A one-dimensional cluster A₅B with contact forces

The real line holds five bosons A of mass 1 and one particle B of mass 9. H = Σpᵢ²/2mᵢ + Σgᵢⱼδ(xᵢ − xⱼ) over 15 pairs (ħ = 1), where g(AA) = 1 and g(AB) = −3. Is A₅B stable, and where is the bottom E of its spectrum?

Decimal bounds are rounded outwards (lower ones down, upper ones up). Percentages come from the printed bounds.

A pair of reduced mass μ has the cusp exp(−κ|x|), with κ = −μg: κ(AA) = −1 × 1/2 = −1/2 and κ(AB) = 3 × 9/10 = 27/10. So AB is bound at −½ × 27/10 × 3 = −81/20.

Hall–Post: the internal kinetic energy is the sum of the pairs' relative ones with weights (mᵢ + mⱼ)/14, and each weight divides that pair's energy. Dropping the AA repulsion leaves E ≥ −5 × (81/20)/(5/7) = −567/20 = −28.3500.

Barta: E is at least the least Hψ/ψ of any positive ψ. The product ψ of the 15 cusps cancels every δ, and decays in each gap at the rate a = Σκ of the pairs spanning it. With vᵢ = −∂ᵢ ln ψ/mᵢ, the three orderings up to reflection have
ordering | a | v | Hψ/ψ = −Σ½mv² | probability
AAAAAB | 7/10, 12/5, 51/10, 44/5, 27/2 | −7/10, −17/10, −27/10, −37/10, −47/10, 3/2 | −49/200 − 289/200 − 729/200 − 1369/200 − 2209/200 − 81/8 = −667/20 | 1/91
AAAABA | 7/10, 12/5, 51/10, 44/5, 7/10 | −7/10, −17/10, −27/10, −37/10, 9/10, 7/10 | −49/200 − 289/200 − 729/200 − 1369/200 − 729/200 − 49/200 = −1607/100 | 135/637
AAABAA | 7/10, 12/5, 51/10, 12/5, 7/10 | −7/10, −17/10, −27/10, 3/10, 17/10, 7/10 | −49/200 − 289/200 − 729/200 − 81/200 − 289/200 − 49/200 = −743/100 | 495/637
The least value, in AAAAAB, proves E ≥ −667/20 = −33.3500. The probabilities go as 1/Πa, and averaging gives E ≤ −1871/196 ≤ −9.5459.

The v need not be a gradient. Squaring ∂ᵢ + mᵢvᵢ proves E ≥ −max Σ½mv² whenever the separation speeds of two neighbours, before and after their exchange, add up to at least −2g: −2 for AA and 6 for AB. The optimum rounds to this, with v reversed and negated in mirror images.
ordering | v | Σ½mv²
AAAAAB | 0, −0.23, −1.23, −2.23, −3.23, 0.77 | 11.15385
AAAABA | −0.06, −1.06, −2.06, −3.06, 0.43, 2.43 | 11.1517
AAABAA | −0.86, −1.86, −2.86, 0.14, 2.65, 1.65 | 11.1501
In AAABAA, for instance, AA has 2 × (−1) = −2, AB has 3 + 3 = 6 with AABAAA and BA has 2.51 + 3.49 = 6 with AAAABA. Hence E ≥ −11.15385.

For an upper bound, let the rate in a gap depend freely on the two groups that it separates: a = 1.1 for A–A₄B, 11.4 for B–A₅, 3.1 for A₂–A₃B, 8.3 for AB–A₄ and 5.5 for A₃–A₂B.
ordering | probability, rounded to sum to 1 | v | Σ½mv² | contacts Σga
AAAAAB | 0.0256 | −1.1, −2, −2.4, −2.8, −3.1, 19/15 | 21.43 | 1.1 + 3.1 + 5.5 + 8.3 − 34.2 = −16.2
AAAABA | 0.2650 | −1.1, −2, −2.4, −2.8, 0.8, 1.1 | 12.89 | 1.1 + 3.1 + 5.5 − 24.9 − 3.3 = −18.5
AAABAA | 0.7094 | −1.1, −2, −2.4, 4/15, 2, 1.1 | 8.410 | 1.1 + 3.1 − 16.5 − 9.3 + 1.1 = −20.5
The unrounded entries give E ≤ −9.9301, and sums of 3, 8 and 24 such functions, which lack in–out correlation between identical particles, give −9.9506, −9.9780 and −9.9901 (1.1 s).

Against E ≤ −9.9901, relative gaps are 184% for Hall–Post, 234% for Barta and 12% for the unrounded v, whose bound is −11.1511 (20 ms). Dropping the AA repulsion lowers that to −20.430.

The same bound on the fragments gives thresholds of at least −10.2711 for A + A₄B, at least −8.9482 for A₂ + A₃B, at least −6.9552 for A₃ + A₂B, −81/20 for AB + A₄ and 0 for B + A₅. The upper bound is not below the value for A + A₄B, so stability is left open.